Local energies of the spin-1 Ising–Heisenberg sawtooth chain with a field along z and a field along x

Each cell n ∈ ℤ has spins aₙ and bₙ of length 1 (ħ = 1), and

H = Σₙ [aₙ·bₙ + bₙ·aₙ₊₁ + aᶻₙaᶻₙ₊₁ − aᶻₙ − bᶻₙ − 2 (aˣₙ + bˣₙ)].

Bound the ground-state energy per cell, e, by Barta's inequality with Jastrow functions.

Bounds are rounded outwards (lower ones down, upper ones up), but a fraction's decimal after ≈ is rounded to the nearest. Gaps come from the printed bounds.

No pattern of turns by π about z, repeating every one or two cells, makes all off-diagonal elements negative. So replace each by minus its size, which gives an energy e′ ≤ e. The gaps below include e − e′. The ground state is then nonnegative, so for any ψ > 0, e′ is an average of the local energy Hψ/ψ per cell over configurations, and at least its minimum. For spins of length s and z component m, put ψ = φ Π √binomial(2s, s + m). A step from m to m ± 1 then contributes s ∓ m in place of a square root. A pattern lists the sites in the order a₁, b₁, a₂, … and repeats. In patterns, +, 0 and − are m = 1, 0 and −1.

For φ = 1 the local energy is −3 on ++, −6 on +0, −9 on +−, −7 on 0+, −8 on ++−+ and −8.5 on 0+−+, and a search of all patterns finds nothing lower than −9.

For φ = Πₙ u^(aᶻₙ) v^(bᶻₙ) w^((aᶻₙ)²) t^((bᶻₙ)²), lowering aᶻₙ and raising bᶻₙ multiplies φ by u⁻¹ v w^(−2aᶻₙ + 1) t^(2bᶻₙ + 1); lowering bᶻₙ and raising aᶻₙ₊₁, by u v⁻¹ w^(2aᶻₙ₊₁ + 1) t^(−2bᶻₙ + 1); lowering aᶻₙ, by u⁻¹ w^(−2aᶻₙ + 1); lowering bᶻₙ, by v⁻¹ t^(−2bᶻₙ + 1) (with the values before the move).

pattern | local energy | at u = 10/9, v = 9/8, w = 9/8, t = 6/5
++ | 1 − 2(u⁻¹w⁻¹ + v⁻¹t⁻¹) | −2.0815
+0 | −2(u⁻¹w⁻¹ + u⁻¹vw⁻¹t) − v⁻¹t − vt | −6.1767
+− | −1 − 2(u⁻¹w⁻¹ + vt⁻¹) − 4u⁻¹vw⁻¹t⁻¹ | −7.4750
0+ | −1 − u⁻¹w − 2(v⁻¹t⁻¹ + uv⁻¹wt⁻¹) − uw | −6.5958
00 | −u⁻¹w − u⁻¹vwt − v⁻¹t − vt − uv⁻¹wt − uw | −7.3794
−+ | −1 − 2(v⁻¹t⁻¹ + uw⁻¹) − 4uv⁻¹w⁻¹t⁻¹ | −7.3832
+0−0 | −1 − u⁻¹w⁻¹ − u⁻¹vw⁻¹t − v⁻¹t − vt − uv⁻¹w⁻¹t − uw⁻¹ | −7.3378
0+−+ | −1.5 − 0.5(u⁻¹w + uw) − 2(v⁻¹t⁻¹ + uv⁻¹w⁻¹t⁻¹) − uv⁻¹wt⁻¹ − uw⁻¹ | −7.489503

Each piece of the local energy depends on at most three consecutive spins, so a configuration is a path through overlapping words, and the lowest is a cycle. The table shows a few, including the lowest from a search of them all, the pattern 0+−+, so e ≥ −7.4896.

For φ = Πₙ u^(aᶻₙ) v^(bᶻₙ) w^(aᶻₙbᶻₙ + bᶻₙaᶻₙ₊₁) t^(aᶻₙaᶻₙ₊₁), lowering aᶻₙ and raising bᶻₙ multiplies φ by u⁻¹ v w^(−bᶻₙ₋₁ + aᶻₙ − bᶻₙ + aᶻₙ₊₁ − 1) t^(−aᶻₙ₋₁ − aᶻₙ₊₁); lowering bᶻₙ and raising aᶻₙ₊₁, by u v⁻¹ w^(−aᶻₙ + bᶻₙ − aᶻₙ₊₁ + bᶻₙ₊₁ − 1) t^(aᶻₙ + aᶻₙ₊₂); lowering aᶻₙ, by u⁻¹ w^(−bᶻₙ₋₁ − bᶻₙ) t^(−aᶻₙ₋₁ − aᶻₙ₊₁); lowering bᶻₙ, by v⁻¹ w^(−aᶻₙ − aᶻₙ₊₁).

pattern | local energy | at u = 5/4, v = 5/4, w = 7/9, t = 6/7
++ | 1 − 2(u⁻¹w⁻²t⁻² + v⁻¹w⁻²) | −5.2449
+0 | −2(u⁻¹t⁻² + u⁻¹vwt⁻²) − v⁻¹w⁻² − vw² | −6.3737
+− | −1 − 2(u⁻¹w²t⁻² + vw²) − 4u⁻¹vw³t⁻² | −6.3914
0+ | −1 − u⁻¹w⁻² − 2(v⁻¹ + uv⁻¹w) − uw² | −6.2342
00 | −u⁻¹ − u⁻¹vw⁻¹ − v⁻¹ − v − uv⁻¹w⁻¹ − u | −6.6714
−+ | −1 − 2(v⁻¹w² + uw²t⁻²) − 4uv⁻¹w³t⁻² | −6.5880
0+00 | −0.5 − u⁻¹w⁻¹ − 0.5(u⁻¹vw⁻² + v) − 1.5(v⁻¹ + uv⁻¹) − uw | −6.6523
0+−+−+ | −4/3 − (1/3)(u⁻¹w⁻²t² + uw²t⁻²) − (4/3)(v⁻¹w + uv⁻¹w²t⁻¹ + uv⁻¹w³t⁻¹ + uw²t⁻¹) − (2/3)(v⁻¹w² + uv⁻¹w²t⁻²) | −6.5507
0+−+0000 | −0.75 − 0.5(u⁻¹w⁻¹t + v⁻¹ + v + uv⁻¹wt⁻¹ + uwt⁻¹ + uw²) − 0.25(u⁻¹ + u⁻¹vw⁻²t + u⁻¹vw⁻¹ + uv⁻¹w⁻¹ + uv⁻¹t⁻¹ + u) − v⁻¹w − uv⁻¹w² | −6.6431

With words of five spins, the search finds no cycle below the pattern 00, so e ≥ −467/70 ≈ −6.6714.

A matrix-product state of bond dimension 32 gives e ≤ −3.611. Each row below optimizes one factor for every product of z components of its type. Distances count places in the order above. The factors printed above were simplified, so a row of the same type can do better. A gap is the distance to −3.611 as a fraction of |e| ≈ 3.611.

products | factors | e ≥ | gap | some lowest patterns | time
one site | 4 | −7.427 | 106% | +−, 00, +0−0 | 0.02 s
pairs, distance ≤ 1 | 6 | −7.042 | 95% | 00, +0−+, ++−0+0−+0− | 0.04 s
pairs, distance ≤ 2 | 8 | −6.554 | 82% | +−, 00, −+ | 0.06 s
pairs, distance ≤ 3 | 10 | −6.516 | 80% | −−, +000, 0+−+0000 | 0.3 s
degree ≤ 4, distance ≤ 1 | 12 | −6.979 | 93% | 00, ++−−, +000 | 0.07 s
degree ≤ 4, distance ≤ 2 | 28 | −6.516 | 80% | +000, 0+−+, +++−0− | 0.5 s

So local energies and that state give −6.516 ≤ e ≤ −3.611. The lower bound comes from the optimized factors of the row “pairs, distance ≤ 3”, by a separate certificate that is not printed. For comparison, locally translation-invariant density matrices on four spins give e ≥ −3.705 (0.09 s), a gap of 0.094, which is 31 times narrower than the 2.905 of local energies. Altogether, with those density matrices, −3.705 ≤ e ≤ −3.611.